Handy–Bessis bounds for the potential 2/r + 6r² + r³ (five dimensions, ℓ = 1)

A particle in five dimensions has H = p² + V(r), with V = 2/r + 6r² + r³ and ħ = 2m = 1. Its angular momentum is ℓ = 1. Bound the lowest level of this sector, E₀.

Bounds, including derived ones, are rounded outwards (lower ones down, upper ones up). Widths and widening factors come from the printed numbers.

The reduced radial function u obeys −u″ + Uu = Eu, with U = 6r⁻² + 2r⁻¹ + 6r² + r³, and vanishes at the origin like r³. The lowest state has no node, so μₜ = ∫rᵗ Gu dr, with G = r³, are the moments of a positive measure. For a test function Gh, (H − E)Gh = GR with
  R = −h″ − 6r⁻¹h′ + (r³ + 6r² + 2r⁻¹ − E)h.
At E = E₀, ∫GRu dr = 0. Taking h = rᵗ gives
  μₜ₊₃ + 6μₜ₊₂ − Eμₜ + 2μₜ₋₁ − t(t + 5)μₜ₋₂ = 0
With μ₀ = 1, in terms of E, μ₁, μ₋₁ and μ₂,
  μ₃ = E − 2μ₋₁ − 6μ₂
  μ₄ = −2 − 6E + Eμ₁ + 18μ₋₁ + 36μ₂
  μ₅ = 26 + 36E − 2μ₁ − 6Eμ₁ − 108μ₋₁ − 216μ₂ + Eμ₂
  μ₆ = −156 − 216E + E² + 36μ₁ + 36Eμ₁ + 648μ₋₁ − 2Eμ₋₁ + 1294μ₂ − 12Eμ₂

Their Hankel matrix must be positive, also when weighted by r⁻¹. For instance,
  μ₁μ₃ − μ₂² = Eμ₁ − 6μ₁μ₂ − 2μ₁μ₋₁ − μ₂² ≥ 0
  μ₂μ₄ − μ₃² = −E² − 2μ₂ + 6Eμ₂ + 4Eμ₋₁ + Eμ₁μ₂ − 6μ₂μ₋₁ − 4μ₋₁² ≥ 0
Where that fails, some h has R > 0, which the integral above forbids at E₀. At E = 17,
  h = r³ + 200r² − 750r + 740
  h′ = 3r² + 400r − 750
  h″ = 6r + 400
  R = r⁶ + 206r⁵ + 450r⁴ − 3777r³ + 1042r² + 13126r − 16880 + 5980r⁻¹
R is positive for r > 0, with minimum 62 at r ≈ 1.84. As h > 0 too, the local energy E + R/h exceeds E, and E₀ > 17 (Barta).
At E = 21.1,
  h = r⁷ + 100r⁶ − 1200r⁵ + 5530r⁴ − 12600r³ + 14100r² − 5755r − 702
  h′ = 7r⁶ + 600r⁵ − 6000r⁴ + 22120r³ − 37800r² + 28200r − 5755
  h″ = 42r⁵ + 3000r⁴ − 24000r³ + 66360r² − 75600r + 28200
  R = r¹⁰ + 106r⁹ − 600r⁸ − 1691.1r⁷ + 18472r⁶ − 36064r⁵ − 46838r⁴ + 301688r³ − 526002r² + 452030.5r − 194097.8 + 33126r⁻¹
R is positive for r > 0, with minimum 1.9 at r ≈ 1.35. Here h changes sign at r ≈ 2.09. Kept only where h < 0, so that hR < 0, the test function is a trial state of energy below E, so E₀ < 21.1.
The table has the best bounds found as more moments are used, each with an exactly checked h. Diagonalization guides the search for E. The interval's width is relative to the first excitation energy in this sector, E₁ − E₀ ≈ 11.4.

moments up to | matrix size | E₀ | width | seconds
r⁴ | 3 | ≥ 5.5 | — | 0.02
r⁶ | 4 | ≥ 17.4 | — | 0.02
r⁸ | 5 | [20.0, 28.9] | 0.78 | 0.03
r¹⁰ | 6 | [20.35, 21.04] | 0.061 | 0.04
r¹² | 7 | [20.72, 20.861] | 0.012 | 0.05
r¹⁴ | 8 | [20.813, 20.853] | 0.0035 | 0.06
r¹⁶ | 9 | [20.8162, 20.8218] | 4.9×10⁻⁴ | 0.08
r²⁰ | 11 | [20.820206, 20.82038] | 1.5×10⁻⁵ | 0.1
r²⁴ | 13 | [20.8202288, 20.8202321] | 2.9×10⁻⁷ | 0.2

With moments up to r¹⁰: leaving out the matrix weighted by r⁻¹ widens the interval to [7.5, 27.9], by a factor of 30. Any positive factor may multiply both the measure and the test function, which changes the recursion. With moments up to r¹⁰, and factors scaled to the diagonalized state's size:

factor | E₀ | width
exp(−1.3r) | [20.69, 20.98] | 0.025
exp(−3r) | [20.71, 20.88] | 0.015
exp(−8r) | [20.63, 21.11] | 0.042
exp(−0.5r²) | [20.76, 20.835] | 0.0066
exp(−1.4r²) | [20.820208, 20.82042] | 1.9×10⁻⁵
exp(−3r²) | ≤ 21.5 | —

With the factor exp(−1.4r²),
  R = −h″ + (5.6r − 6r⁻¹)h′ + (r³ − 1.84r² + 19.6 + 2r⁻¹ − E)h
  μₜ₊₃ − 1.84μₜ₊₂ + [2.8(2t + 7) − E]μₜ + 2μₜ₋₁ − t(t + 5)μₜ₋₂ = 0
At E = 20.6,
  h = r + 4
  h′ = 1
  h″ = 0
  R = r⁴ + 2.16r³ − 7.36r² + 4.6r − 2 + 2r⁻¹
R is positive for r > 0, with minimum 0.31 at r ≈ 1.10. Also h > 0, so E₀ > 20.6.
At E = 20.87,
  h = r³ − r² − 5.5r − 16
  h′ = 3r² − 2r − 5.5
  h″ = 6r − 2
  R = r⁶ − 2.84r⁵ − 3.66r⁴ + 9.65r³ + 21.51r² − 49.815r + 23.32 + r⁻¹
R is positive for r > 0, with minimum 0.12 at r ≈ 1.06. Here h changes sign at r ≈ 3.68, so E₀ < 20.87.

moments up to | E₀ with this factor | width | seconds
r⁴ | ≥ 20.66 | — | 0.02
r⁶ | [20.70, 20.858] | 0.014 | 0.03
r⁸ | [20.8185, 20.8249] | 5.6×10⁻⁴ | 0.03
r¹⁰ | [20.820208, 20.82042] | 1.9×10⁻⁵ | 0.04
r¹² | [20.8202263, 20.8202303] | 3.5×10⁻⁷ | 0.06
r¹⁴ | [20.8202299, 20.8202302] | 2.6×10⁻⁸ | 0.07

Perturbation theory about the Coulomb potential −18/r, whose lowest state is r³ exp(−3r), multiplies that state by 1 + h₁ + h₂ + …, with
  h₁ = (80r − 20r² − 10r³ − r⁴)/24
  h₂ = (5824700r² − 2631650r³ − 769825r⁴ + 335076r⁵ + 146580r⁶ + 19620r⁷ + 945r⁸)/1088640
Its partial sums, of the terms as rounded, compare with the best bounds on E₀ as follows.

order | energy term | sum | (sum − nearer bound)/(E₁ − E₀)
0 and 1 | 68/3 ≈ 22.67 | 22.67 | 0.16
2 | −32035/3888 ≈ −8.24 | 14.43 | −0.56
3 | ≈ 66.05 | 80.48 | 5.2
4 | ≈ −913.17 | −832.69 | −75

Let E* be the lowest level for ℓ = 2. With test functions r⁴ exp(−1.4r²) h,
  R = −h″ + (5.6r − 8r⁻¹)h′ + (r³ − 1.84r² + 25.2 + 2r⁻¹ − E)h
  μₜ₊₃ − 1.84μₜ₊₂ + [2.8(2t + 9) − E]μₜ + 2μₜ₋₁ − t(t + 7)μₜ₋₂ = 0
  μ₃ = −25.2 + E − 2μ₋₁ + 1.84μ₂
  μ₄ = (−30230 + 1150E − 19250μ₁ + 625Eμ₁ + 2700μ₋₁ + 2116μ₂)/625
  μ₅ = (−1109330 + 52900E − 916750μ₁ + 28750Eμ₁ + 124200μ₋₁ − 471414μ₂ + 15625Eμ₂)/15625
At E = 25.9,
  h = r + 10
  h′ = 1
  h″ = 0
  R = r⁴ + 8.16r³ − 18.4r² + 4.9r − 5 + 12r⁻¹
R is positive for r > 0, with minimum 0.29 at r ≈ 1.30. Also h > 0, so E* > 25.9.
At E = 26.18,
  h = r³ − r² − 4.5r − 17.8
  h′ = 3r² − 2r − 4.5
  h″ = 6r − 2
  R = r⁶ − 2.84r⁵ − 2.66r⁴ + 6.3r³ + 24.532r² − 52.79r + 26.444 + 0.4r⁻¹
R is positive for r > 0, with minimum 0.045 at r ≈ 1.19. Here h changes sign at r ≈ 3.61, so E* < 26.18.
Moments up to r¹⁴ put E* in [26.1578239, 26.1578243], and E* − E₀ in [5.3375937, 5.3375944].